Bottom of the lowest band, from local energies, in a base-centred orthorhombic lattice with space group Cmmm

A particle in the infinite continuum has H = −∇² + V, where

V = 2.5 C₁ + 2.5 C₂
C₁ = cos z
C₂ = cos x cos y cos z

The coordinates are the phases bᵢ·r of the conventional cell's reciprocal basis, so ∇² = ∂x² + 0.75∂y² + 1.25∂z², with energies in units of ħ²b₁²/2m. Reciprocal vectors G = (h, j, l) have integer entries with h + j even, and |G|² = h² + 0.75j² + 1.25l². Bound the least energy E₀, which is measured from V's mean.

Bounds are rounded outwards (lower ones down, upper ones up). Percentages come from the printed numbers.

Term by term, V ≥ v = −(2.5×1 + 2.5×1) = −5. To improve on E₀ ≥ −5, write H = (∇ + ∇S)†·(∇ + ∇S) + ε, with S real and periodic. Here ε = V + ∇²S − |∇S|² is the local energy of exp(−S). The first term is nonnegative and annihilates exp(−S), so min ε ≤ E₀ ≤ max ε (Barta).

Build S from C₁ and C₂. Each symmetrized wave C below has −∇²C = tC, so its coefficient in ∇Cᵢ·∇Cⱼ is that in CᵢCⱼ times (tᵢ + tⱼ − t)/2.

wave | t | size at most
C₁ | 1.25 | 1
C₂ | 3 | 1
C₃ = cos x cos y | 1.75 | 1
C₄ = cos 2y | 3 | 1
C₅ = cos 2x | 4 | 1
C₆ = cos 2z | 5 | 1
C₇ = cos x cos y cos 2z | 6.75 | 1
C₈ = cos 2x cos 2y | 7 | 1
C₉ = cos 2y cos 2z | 8 | 1
C₁₀ = cos 2x cos 2z | 9 | 1
C₁₁ = cos 2x cos 2y cos 2z | 12 | 1

C₁² = 1/2 + (1/2) C₆, so |∇C₁|² = 5/8 − (5/8) C₆
C₁C₂ = (1/2) C₃ + (1/2) C₇, so ∇C₁·∇C₂ = (5/8) C₃ − (5/8) C₇
C₂² = 1/8 + (1/8) C₄ + (1/8) C₅ + (1/8) C₆ + (1/8) C₈ + (1/8) C₉ + (1/8) C₁₀ + (1/8) C₁₁, so |∇C₂|² = 3/8 + (3/16) C₄ + (1/8) C₅ + (1/16) C₆ − (1/16) C₈ − (1/8) C₉ − (3/16) C₁₀ − (3/8) C₁₁

For S = s₁C₁ + s₂C₂, ε has mean −0.625 s₁² − 0.375 s₂², and its terms include C₁ times 2.5 − 1.25 s₁ and C₂ times 2.5 − 3 s₂.

The coefficients 2 and 5/6 would make ∇²S cancel V. Tuned for a term-by-term estimate, S = 0.83 C₂ gives
ε = −0.2583375 + 2.5 C₁ + 0.01 C₂ − 0.12916875 C₄ − 0.0861125 C₅ − 0.04305625 C₆ + 0.04305625 C₈ + 0.0861125 C₉ + 0.12916875 C₁₀ + 0.2583375 C₁₁.
The waves add up to at most 3.286 in size, so E₀ ≥ −3.55.

Tuned for the true minimum, S = 0.47 C₁ + 0.72 C₂ gives
ε = −0.3324625 + 1.9125 C₁ + 0.34 C₂ − 0.423 C₃ − 0.0972 C₄ − 0.0648 C₅ + 0.1056625 C₆ + 0.423 C₇ + 0.0324 C₈ + 0.0648 C₉ + 0.0972 C₁₀ + 0.1944 C₁₁.
At (π/2, 0, π), ε ≈ −2.43, and subdivision proves −2.49 ≤ ε ≤ 2.3 everywhere.

Since min ε is concave in S, it can be maximized numerically, and then proved by subdivision. The listed waves join S in order of their terms' sizes in the last ε above. The shortfall is measured from the upper end of −1.82486 ≤ E₀ ≤ −1.82485, which Ritz's method and a Schur complement give in 735 fully symmetric functions (the ground state is positive, so it has that symmetry).

waves in S | rounded coefficients of C₁, C₂ | E₀ ≥ | relative shortfall | time
C₁ and C₂ | 0.47, 0.72 | −2.49 | 36% | 57 ms
+ C₃, C₇ | 1.0, 0.58 | −2.13 | 17% | 0.2 s
+ C₄, C₆, C₁₁ | 1.2, 0.38 | −2.04 | 12% | 3.0 s
+ C₅, C₈, C₉, C₁₀ | 1.2, 0.42 | −1.922 | 5.3% | 3.5 s
+ 11 more from the previous row's ε | 1.3, 0.45 | −1.858 | 1.8% | 1.2 s
+ 22 more from the previous row's ε | 1.4, 0.51 | −1.8333 | 0.46% | 2.4 s

Second-order perturbation theory gives −2.5²×(1/2)/1.25 − 2.5²×(1/8)/3 ≈ −2.760, which is provably too low, by about 51% of |E₀|.

Scale V by λ, and compare the first row's bound and relative shortfall with those of the Schur complement on the 5 functions of least t, which lowers λV among the rest to a floor proved afresh for each λ. Barta's bounds use the unrounded coefficients.

λ | E₀ at most | floor of λV | rounded coefficients in S | Barta | Schur
0.25 | −0.16272 | −1.25 | 0.26, 0.22 | −0.352 (116%) | −0.16363 (0.56%)
1 | −1.82485 | −5 | 0.47, 0.72 | −2.49 (36%) | −2.26 (24%)
4 | −12.8 | −20 | 0.78, 1.8 | −13.9 (8.6%) | −19.4 (52%)
16 | −65.0 | −80 | 1.4, 4.1 | −66.6 (2.5%) | −90.7 (40%)

Barta's bound is the higher only at λ = 4 and 16.